# Aronszajn's intermediate Hamiltonians, which keep a few squares of a positive perturbation: 5 electrons in 4 orbitals of the radical C[C]=CN

The radical C₃H₆N (SMILES C[C]=CN, with its heavy atoms numbered from the left). Bond lengths in Å: C1–C2 1.46. We keep 5 electrons in 4 localized ROHF/6-31G orbitals of the doublet, and freeze the other 26. Filled in the mean field: 1 = σ(C1–C2), 2 = sp(N). Half filled: 3 = sp(C2). Empty: 4 = σ*(C1–C2). The exchange integrals (pq|pq) listed below are rounded up, to keep the repulsion positive.

H = Σ h_pq E_pq + ½ Σ (pq|rs) (E_pq E_rs − δ_qr E_ps), where E_pq = a†_p↑ a_q↑ + a†_p↓ a_q↓. It is defined by these rounded integrals, in units of 10 millihartree, with h_pq = h_qp and (pq|rs) = (qp|rs) = (rs|pq). Any others are zero.
h11 = −230, h22 = −170, h33 = −168, h44 = −123, h13 = −1, h14 = 15, h23 = −2
(11|11) = 70, (11|22) = 18, (11|33) = 46, (11|44) = 65, (22|22) = 68, (22|33) = 21, (22|44) = 18, (33|33) = 56, (33|44) = 46, (44|44) = 65
(13|13) = 5, (14|14) = 15, (23|23) = 1, (34|34) = 4
(11|13) = −2, (11|14) = −2, (11|23) = 1, (11|34) = −2, (22|13) = −1, (22|14) = −2, (22|23) = −1, (22|34) = 1, (33|13) = 4, (33|14) = −10, (33|23) = 1, (33|34) = 1, (44|13) = −2, (44|14) = −1, (44|23) = 1, (44|34) = −1
(13|14) = −2, (13|34) = −2, (14|34) = −3

Proved bounds are rounded outwards, and the gaps between them come from the printed numbers. Means, estimates and other approximate numbers below are rounded one at a time, so a list of them can miss its exact total in the last digit, and one that shows as zero may just be small.

Let E be the lowest energy of 5 electrons in a doublet. The plan is to write H = B + V, where B's spectrum is known and V is positive, and then to keep just enough of V. We use the whole space to decide what to keep. But the proof needs V's action on only a few states, so it also works when there are infinitely many, provided that B has only finitely many levels, and no continuum, below E. Write n1 = E_11, T12 = E_12 + E_21 and so on.

## A trial state

H is small enough to diagonalize numerically, so we use the ground state and its energy to choose a short trial state, allowing up to nine configurations and 30 determinants in all. For an upper bound, mix these configurations, where |22↑0⟩ means a†_1↑ a†_1↓ a†_2↑ a†_2↓ a†_3↑ acting on the vacuum, and so on:
φ1 = |22↑0⟩
φ2 = |02↑2⟩
φ3 = |↑2↑↓⟩ − 2|↑2↓↑⟩ + |↓2↑↑⟩
φ4 = |↑202⟩
φ5 = |022↑⟩
The determinant |22↑0⟩ has the energy −2·230 − 2·170 − 168 + 70 + 68 + 4·18 + 2·46 + 2·21 − 5 − 1 = −630. By the Slater–Condon rules, the lower triangle of ⟨φi|H + 630|φj⟩ is
φ1: 0
φ2: 15, 210
φ3: 6, −6, 579
φ4: 3, −4, −3, 170
φ5: 2, −2, −6, 2, 161
Take ψ = 100 φ1 − 7 φ2 − φ3 − 2 φ4 − φ5. Then ⟨ψ|H + 630|ψ⟩ = −12330 and ⟨ψ|ψ⟩ = 10060, so E ≤ −630 − 12330/10060 ≤ −631.22.

## Choosing the solvable part

Taking V to be the whole repulsion would leave a lowest energy of about −973, which is far too low. So put only the repulsion of the density's fluctuation into V. That is ½ Σ (pq|rs) δE_pq δE_rs, with each δE measured from its mean in φ1, and an exact Cholesky factorization shows that it is a sum of squares. What it leaves of H is
−510 − 53 n1 − 11.5 n2 − 11 n3 + 47 n4 − 2.5 T13 − 0.5 T14 − T23
Squaring a_p ± a_q and its adjoint bounds each ±T_pq by n_p + n_q, by 4 − n_p − n_q, and so by 2. Use the first if φ1 has fewer than two electrons in p and q, the second if it has more, and otherwise 2. Putting those squares into V too leaves
B = −525 − 50.5 n1 − 10.5 n2 − 7.5 n3 + 47 n4

From here on, measure energies from −630, so that the upper bound from ψ is −1.22. With the occupations written in a row, the lowest of B's 20 doublet levels are
−24.5 for 2210, −21.5 for 2120, 18.5 for 1220, 30 for 2201, 33 for 2111 (two states)
Each square that we keep will have rank one, so adding it to B can lift only one level past a given energy. So a tight bound needs a square for each level of B below E. If no level lies between E and the energy of ψ, that is two squares.

## Keeping one square

Since V = H − B is positive, the Cauchy–Schwarz inequality gives V ≥ V|ψ⟩⟨ψ|V/⟨ψ|V|ψ⟩. More generally, for several states u,
V ≥ Σ V|u_j⟩ (S⁻¹)_jk ⟨u_k|V, with S_jk = ⟨u_j|V|u_k⟩,
because the difference is (1 − R)† V (1 − R), for R = Σ |u_j⟩ (S⁻¹)_jk ⟨u_k|V. Call B plus the right-hand side H′. It acts on each u just as H does, so it is best to start with a good trial state.
For the normalized ψ, V has a mean of about 22.2, and Vψ has a length of about 26.6, with 76% of its weight on 2210 and 22% on 0212, leaving out any smaller parts.

The lowest levels of H′ are now about −21.50, −1.26 and 18.54. In its lowest state, the part of V that has been left out has a mean of about 62.50.

## The second square

Let w be the lowest state of H′, normalized, and V′ the part of V that is left out. Adding a state χ to the u raises the energy of w by ⟨χ|V′|w⟩²/⟨χ|V′|χ⟩, but the lowest level can't rise past the present second one. For each new square, we evaluate that formula for every configuration of up to six determinants that the u don't already span. The leading candidates are those in the top three, either by that formula or by their weight in w. Here are the leading candidates out of 20 configurations, with computed values.

|22↑0⟩: weight 0.000 in w, raises its energy by 0.00, new lowest level −21.50
|220↑⟩: weight 0.000 in w, raises its energy by 0.00, new lowest level −21.50
|2↑20⟩: weight 1.000 in w, raises its energy by 62.50, new lowest level −1.26
2|↑↑2↓⟩ − |↑↓2↑⟩ − |↓↑2↑⟩: weight 0.000 in w, raises its energy by 0.97, new lowest level −20.96
|0↑22⟩: weight 0.000 in w, raises its energy by 2.87, new lowest level −19.48

Take χ1 = |2↑20⟩. For the normalized χ1, V has a mean of about 62.5, and Vχ1 has a length of about 65.3, with 92% of its weight on 2120, 5.3% on 0122 and 2.3% on 1121, leaving out any smaller parts.

The lowest levels of H′ are now about −1.26, 18.54 and 30.00. In its lowest state, the part of V that has been left out has a mean of about 0.04.
The lowest level is now within about 12% of the upper bound, which is our rule for stopping.

## Proving the bound

Completing squares in two different orders shows that the number of levels of H′ below L is the number of levels of B below L, less the number of negative eigenvalues of the Weinstein–Aronszajn matrix
W_jk = S_jk + ⟨u_j|V (B − L)⁻¹ V|u_k⟩.
Take L = −1.26, which has two levels of B below it. With the states as written, and not normalized, the lower triangle of W is about
ψ: −42.5
χ1: 0, −128
Gaussian elimination in exact arithmetic, on the unrounded matrix, gives pivots of about −42 and −128, of which two are negative. So H′ has no level below L, and E ≥ −630 − 1.26 = −631.26.

## Result

So −631.26 ≤ E ≤ −631.22 is proved for this Hamiltonian. The window is 0.04 wide (about 0.40 millihartree), against the 1.22 by which the upper bound lies below the mean-field determinant. Diagonalizing in floating point gives E ≈ −631.24, which isn't part of the proof.

# The same method for 5 electrons in 4 orbitals of O=CHO···H···SiH₃ with H1 1.37 Å from O2 and 1.58 Å from Si

The reacting complex O=CHO···H···SiH₃, with H1 1.37 Å from O2 and 1.58 Å from Si, in a straight line. Its heavy atoms lie in the xy plane. We keep 5 electrons in 4 localized ROHF/6-31G* orbitals of the doublet, and freeze the other 36. Filled in the mean field: 1 = pz(O2), 2 = σ(O2–H1–Si). Half filled: 3 = p(O2) − sp(Si). Empty: 4 = σ*(H1–Si). The exchange integrals (pq|pq) listed below are rounded up, to keep the repulsion positive.

H = Σ h_pq E_pq + ½ Σ (pq|rs) (E_pq E_rs − δ_qr E_ps), where E_pq = a†_p↑ a_q↑ + a†_p↓ a_q↓. It is defined by these rounded integrals, in units of 5 millihartree, with h_pq = h_qp and (pq|rs) = (qp|rs) = (rs|pq). Any others are zero.
h11 = −518, h22 = −458, h33 = −463, h44 = −263, h23 = −83, h24 = −35, h34 = 63
(11|11) = 144, (11|22) = 75, (11|33) = 111, (11|44) = 60, (22|22) = 107, (22|33) = 86, (22|44) = 96, (33|33) = 110, (33|44) = 72, (44|44) = 97
(12|12) = 3, (13|13) = 6, (14|14) = 1, (23|23) = 26, (24|24) = 22, (34|34) = 12
(11|23) = 34, (11|24) = 2, (11|34) = −25, (22|23) = −5, (22|24) = 21, (22|34) = −9, (33|23) = 24, (33|24) = 3, (33|34) = −20, (44|23) = −10, (44|24) = 19, (44|34) = −4
(12|13) = 3, (12|14) = −1, (13|14) = −2, (23|24) = −3, (23|34) = −13, (24|34) = −6

Let E be the lowest energy of 5 electrons in a doublet.

## A trial state

H is small enough to diagonalize numerically, so we use the ground state and its energy to choose a short trial state, allowing up to nine configurations and 30 determinants in all. For an upper bound, mix these configurations, where |22↑0⟩ means a†_1↑ a†_1↓ a†_2↑ a†_2↓ a†_3↑ acting on the vacuum, and so on:
φ1 = |22↑0⟩
φ2 = |20↑2⟩
φ3 = |2↑↑↓⟩ − 2|2↑↓↑⟩ + |2↓↑↑⟩
φ4 = |2↑02⟩
φ5 = |220↑⟩
φ6 = |202↑⟩
The determinant |22↑0⟩ has the energy −2·518 − 2·458 − 463 + 144 + 107 + 4·75 + 2·111 + 2·86 − 2·3 − 6 − 26 = −1508. By the Slater–Condon rules, the lower triangle of ⟨φi|H + 1508|φj⟩ is
φ1: 0
φ2: 22, 310
φ3: 39, −39, 990
φ4: 6, −32, 6, 284
φ5: 0, 3, 99, −10, 127
φ6: 3, 9, −6, 13, 26, 220
Take ψ = 200 φ1 − 16 φ2 − 9 φ3 − 5 φ4 + 7 φ5 − 3 φ6. Then ⟨ψ|H + 1508|ψ⟩ = −150367 and ⟨ψ|ψ⟩ = 40825, so E ≤ −1508 − 150367/40825 ≤ −1511.68.

## Choosing the solvable part

Taking V to be the whole repulsion would leave a lowest energy of about −2536, which is far too low. So put only the repulsion of the density's fluctuation into V. That is ½ Σ (pq|rs) δE_pq δE_rs, with each δE measured from its mean in φ1, and an exact Cholesky factorization shows that it is a sum of squares. What it leaves of H is
−1251 − 46 n1 − 87 n2 − 36 n3 + 55 n4 − 9 T23 + T24 − 10.5 T34
Squaring a_p ± a_q and its adjoint bounds each ±T_pq by n_p + n_q, by 4 − n_p − n_q, and so by 2. Use the first if φ1 has fewer than two electrons in p and q, the second if it has more, and otherwise 2. Putting those squares into V too leaves
B = −1289 − 46 n1 − 78 n2 − 37.5 n3 + 44.5 n4

From here on, measure energies from −1508, so that the upper bound from ψ is −3.68. With the occupations written in a row, the lowest of B's 20 doublet levels are
−66.5 for 2210, −58 for 1220, −26 for 2120, 15.5 for 2201, 24 for 1211 (two states), 32.5 for 0221
Each square that we keep will have rank one, so adding it to B can lift only one level past a given energy. So a tight bound needs a square for each level of B below E. If no level lies between E and the energy of ψ, that is three squares.

## Keeping one square

For the normalized ψ, V has a mean of about 59.6, and Vψ has a length of about 64.2, with 94% of its weight on 2210 and 4.7% on 2012, leaving out any smaller parts.

The lowest levels of H′ are now about −58.00, −26.00 and −3.78. In its lowest state, the part of V that has been left out has a mean of about 78.00.

## The second square

Here are the leading candidates out of 20 configurations, with computed values.

|22↑0⟩: weight 0.000 in w, raises its energy by 0.00, new lowest level −58.00
|220↑⟩: weight 0.000 in w, raises its energy by 0.00, new lowest level −58.00
|↑220⟩: weight 1.000 in w, raises its energy by 78.00, new lowest level −26.00
2|↑↑2↓⟩ − |↑↓2↑⟩ − |↓↑2↑⟩: weight 0.000 in w, raises its energy by 0.60, new lowest level −57.72
|↑022⟩: weight 0.000 in w, raises its energy by 3.08, new lowest level −56.27

Take χ1 = |↑220⟩. For the normalized χ1, V has a mean of about 78.0, and Vχ1 has a length of about 83.3, with 88% of its weight on 1220, 7.0% on 1022, 2.1% on 1202 and 1.6% on 1121, leaving out any smaller parts.

The lowest levels of H′ are now about −26.00, −3.78 and 11.20. In its lowest state, the part of V that has been left out has a mean of about 93.00.

## The third square

|22↑0⟩: weight 0.000 in w, raises its energy by 1.10, new lowest level −25.40
|220↑⟩: weight 0.000 in w, raises its energy by 1.52, new lowest level −25.62
|2↑20⟩: weight 1.000 in w, raises its energy by 93.00, new lowest level −3.78
|2↑↓↑⟩ − |2↓↑↑⟩: weight 0.000 in w, raises its energy by 0.27, new lowest level −25.91
2|2↑↑↓⟩ − |2↑↓↑⟩ − |2↓↑↑⟩: weight 0.000 in w, raises its energy by 2.87, new lowest level −24.76

Take χ2 = |2↑20⟩. For the normalized χ2, V has a mean of about 93.0, and Vχ2 has a length of about 97.2, with 92% of its weight on 2120, 3.5% on 2111, 1.8% on 2201 and 1.5% on 2102, leaving out any smaller parts.

The lowest levels of H′ are now about −3.78, 11.20 and 14.07. In its lowest state, the part of V that has been left out has a mean of about 0.44.
The lowest level is now within about 12% of the upper bound, which is our rule for stopping.

## Proving the bound

Take L = −3.79, which has three levels of B below it. With the states as written, and not normalized, the lower triangle of W is about
ψ: −531
χ1: 0, −26.9
χ2: −282, 0, −280
Gaussian elimination in exact arithmetic, on the unrounded matrix, gives pivots of about −531, −27 and −130, of which three are negative. So H′ has no level below L, and E ≥ −1508 − 3.79 = −1511.79.

## Result

So −1511.79 ≤ E ≤ −1511.68 is proved for this Hamiltonian. The window is 0.11 wide (about 0.55 millihartree), against the 3.68 by which the upper bound lies below the mean-field determinant. Diagonalizing in floating point gives E ≈ −1511.70, which isn't part of the proof.

# The same method for one S–S σ bond and three lone pairs of thiozone with its S2–S3 bond stretched to 2.20 Å

Thiozone (S₃, SMILES S=S=S, with its heavy atoms numbered from the left), with its S2–S3 bond stretched from 1.93 to 2.20 Å. It lies in the xy plane. We keep 8 electrons in 5 localized RHF/cc-pVDZ orbitals, and freeze the other 40. Filled in the mean field: 1 = s(S3), 2 = σ(S2–S3), 3 = p(S3), 4 = pz(S3). Empty: 5 = σ*(S2–S3). The exchange integrals (pq|pq) listed below are rounded up, to keep the repulsion positive.

H = Σ h_pq E_pq + ½ Σ (pq|rs) (E_pq E_rs − δ_qr E_ps), where E_pq = a†_p↑ a_q↑ + a†_p↓ a_q↓. It is defined by these rounded integrals, in millihartree, with h_pq = h_qp and (pq|rs) = (qp|rs) = (rs|pq). Any others are zero.
h11 = −3555, h22 = −3163, h33 = −3031, h44 = −2827, h55 = −2720, h12 = −233, h13 = −3, h15 = 128, h23 = −6, h25 = 353, h35 = −8
(11|11) = 537, (11|22) = 329, (11|33) = 465, (11|44) = 403, (11|55) = 393, (22|22) = 530, (22|33) = 333, (22|44) = 337, (22|55) = 413, (33|33) = 459, (33|44) = 364, (33|55) = 362, (44|44) = 369, (44|55) = 342, (55|55) = 398
(12|12) = 24, (13|13) = 99, (14|14) = 75, (15|15) = 65, (23|23) = 15, (24|24) = 22, (25|25) = 99, (34|34) = 21, (35|35) = 20, (45|45) = 17
(11|12) = −2, (11|13) = 1, (11|15) = 26, (11|23) = −1, (11|25) = −101, (11|35) = 3, (22|12) = 36, (22|13) = 1, (22|15) = −64, (22|23) = 5, (22|25) = 42, (33|12) = 16, (33|15) = −12, (33|25) = −78, (33|35) = 2, (44|12) = 17, (44|15) = −20, (44|25) = −48, (44|35) = 2, (55|12) = 19, (55|13) = 1, (55|15) = −25, (55|23) = 1, (55|25) = −21, (55|35) = 1
(12|13) = −1, (12|15) = −36, (12|25) = −11, (13|15) = 2, (13|23) = 13, (13|25) = −1, (13|35) = −13, (14|24) = 14, (14|45) = −12, (15|23) = −1, (15|25) = −7, (15|35) = 1, (23|25) = 1, (23|35) = −14, (24|45) = −9, (25|35) = −1

Let E be the lowest energy of 8 electrons in a singlet.

## A trial state

H is small enough to diagonalize numerically, so we use the ground state and its energy to choose a short trial state, allowing up to nine configurations and 30 determinants in all. For an upper bound, mix these configurations, where |↑↓222⟩ means a†_1↑ a†_2↓ a†_3↑ a†_3↓ a†_4↑ a†_4↓ a†_5↑ a†_5↓ acting on the vacuum, and so on:
φ1 = |22220⟩
φ2 = |20222⟩
φ3 = |02222⟩
φ4 = |↑↓222⟩ − |↓↑222⟩
φ5 = |22022⟩
φ6 = |22202⟩
The determinant |22220⟩ has the energy −2·3555 − 2·3163 − 2·3031 − 2·2827 + 537 + 530 + 459 + 369 + 4·329 + 4·465 + 4·403 + 4·333 + 4·337 + 4·364 − 2·24 − 2·99 − 2·75 − 2·15 − 2·22 − 2·21 = −14845. By the Slater–Condon rules, the lower triangle of ⟨φi|H + 14845|φj⟩ is
φ1: 0
φ2: 99, 1064
φ3: 65, 24, 1335
φ4: 14, −302, −226, 2038
φ5: 20, 15, 99, −26, 413
φ6: 17, 22, 75, −28, 21, 367
Take ψ = 100 φ1 − 10 φ2 − 5 φ3 − 3 φ4 − 3 φ5 − 3 φ6. Then ⟨ψ|H + 14845|ψ⟩ = −144117 and ⟨ψ|ψ⟩ = 10161, so E ≤ −14845 − 144117/10161 ≤ −14859.1.

## Choosing the solvable part

Taking V to be the whole repulsion would leave a lowest energy of about −25543, which is far too low. So put only the repulsion of the density's fluctuation into V. That is ½ Σ (pq|rs) δE_pq δE_rs, with each δE measured from its mean in φ1, and an exact Cholesky factorization shows that it is a sum of squares. What it leaves of H is
−12714 − 487 n1 − 450 n2 − 96 n3 − 133 n4 + 0.5 n5 − 126 T12 + 5.5 T15 + 0.5 T23 + 2 T25 + 3 T35
Squaring a_p ± a_q and its adjoint bounds each ±T_pq by n_p + n_q, by 4 − n_p − n_q, and so by 2. Use the first if φ1 has fewer than two electrons in p and q, the second if it has more, and otherwise 2. Putting those squares into V too leaves
B = −13241 − 361 n1 − 323.5 n2 − 95.5 n3 − 133 n4 + 0.5 n5

From here on, measure energies from −14845, so that the upper bound from ψ is −14.1. With the occupations written in a row, the lowest of B's 15 singlet levels are
−222 for 22220, −126 for 22121, −88.5 for 22211, −30 for 22022, 7.5 for 22112, 45 for 22202, 102 for 21221
Each square that we keep will have rank one, so adding it to B can lift only one level past a given energy. So a tight bound needs a square for each level of B below E. If no level lies between E and the energy of ψ, that is four squares.

## Keeping one square

For the normalized ψ, V has a mean of about 198, and Vψ has a length of about 212, with 94% of its weight on 22220 and 3.9% on 20222, leaving out any smaller parts.

The lowest levels of H′ are now about −126.0, −88.5 and −30.0. In its lowest state, the part of V that has been left out has a mean of about 285.9.

## The second square

Here are the leading candidates out of 15 configurations, with computed values.

|22220⟩: weight 0.000 in w, raises its energy by 0.0, new lowest level −126.0
|22↑2↓⟩ − |22↓2↑⟩: weight 1.000 in w, raises its energy by 285.9, new lowest level −88.5
|2↑↓22⟩ − |2↓↑22⟩: weight 0.000 in w, raises its energy by 12.8, new lowest level −120.6
|20222⟩: weight 0.000 in w, raises its energy by 0.0, new lowest level −126.0

Take χ1 = |22↑2↓⟩ − |22↓2↑⟩. For the normalized χ1, V has a mean of about 286, and Vχ1 has a length of about 295, with 94% of its weight on 22121 and 5.8% on 21122, leaving out any smaller parts.

The lowest levels of H′ are now about −88.5, −30.0 and −14.8. In its lowest state, the part of V that has been left out has a mean of about 247.5.

## The third square

|22220⟩: weight 0.000 in w, raises its energy by 0.0, new lowest level −88.5
|222↑↓⟩ − |222↓↑⟩: weight 1.000 in w, raises its energy by 247.5, new lowest level −30.0
|22202⟩: weight 0.000 in w, raises its energy by 0.0, new lowest level −88.5
|2↑2↓2⟩ − |2↓2↑2⟩: weight 0.000 in w, raises its energy by 3.3, new lowest level −87.1
|↑22↓2⟩ − |↓22↑2⟩: weight 0.000 in w, raises its energy by 0.0, new lowest level −88.5

Take χ2 = |222↑↓⟩ − |222↓↑⟩. For the normalized χ2, V has a mean of about 248, and Vχ2 has a length of about 250, with 98% of its weight on 22211 and 2.1% on 21212, leaving out any smaller parts.

The lowest levels of H′ are now about −30.0, −14.8 and 7.5. In its lowest state, the part of V that has been left out has a mean of about 442.0.

## The fourth square

|22220⟩: weight 0.001 in w, raises its energy by 45.3, new lowest level −16.1
|22022⟩: weight 0.999 in w, raises its energy by 442.0, new lowest level −14.8
|20222⟩: weight 0.000 in w, raises its energy by 0.3, new lowest level −29.9
|02222⟩: weight 0.000 in w, raises its energy by 11.7, new lowest level −25.8

Take χ3 = |22022⟩. For the normalized χ3, V has a mean of about 443, and Vχ3 has a length of about 456, with 94% of its weight on 22022 and 4.7% on 02222, leaving out any smaller parts.

The lowest levels of H′ are now about −14.8, 7.5 and 44.8. In its lowest state, the part of V that has been left out has a mean of about 2.6.
The lowest level is now within about 12% of the upper bound, which is our rule for stopping.

## Proving the bound

Take L = −14.9, which has four levels of B below it. With the states as written, and not normalized, the lower triangle of W is about
ψ: −1862
χ1: −739, −853
χ2: 0, 0, −1159
χ3: −2434, −1.64, 0, −12522
Gaussian elimination in exact arithmetic, on the unrounded matrix, gives pivots of about −1862, −560, −1159 and −7678, of which four are negative. So H′ has no level below L, and E ≥ −14845 − 14.9 = −14859.9.

## Result

So −14859.9 ≤ E ≤ −14859.1 is proved for this Hamiltonian. The window is 0.8 millihartree wide, against the 14.1 by which the upper bound lies below the mean-field determinant. Diagonalizing in floating point gives E ≈ −14859.3, which isn't part of the proof.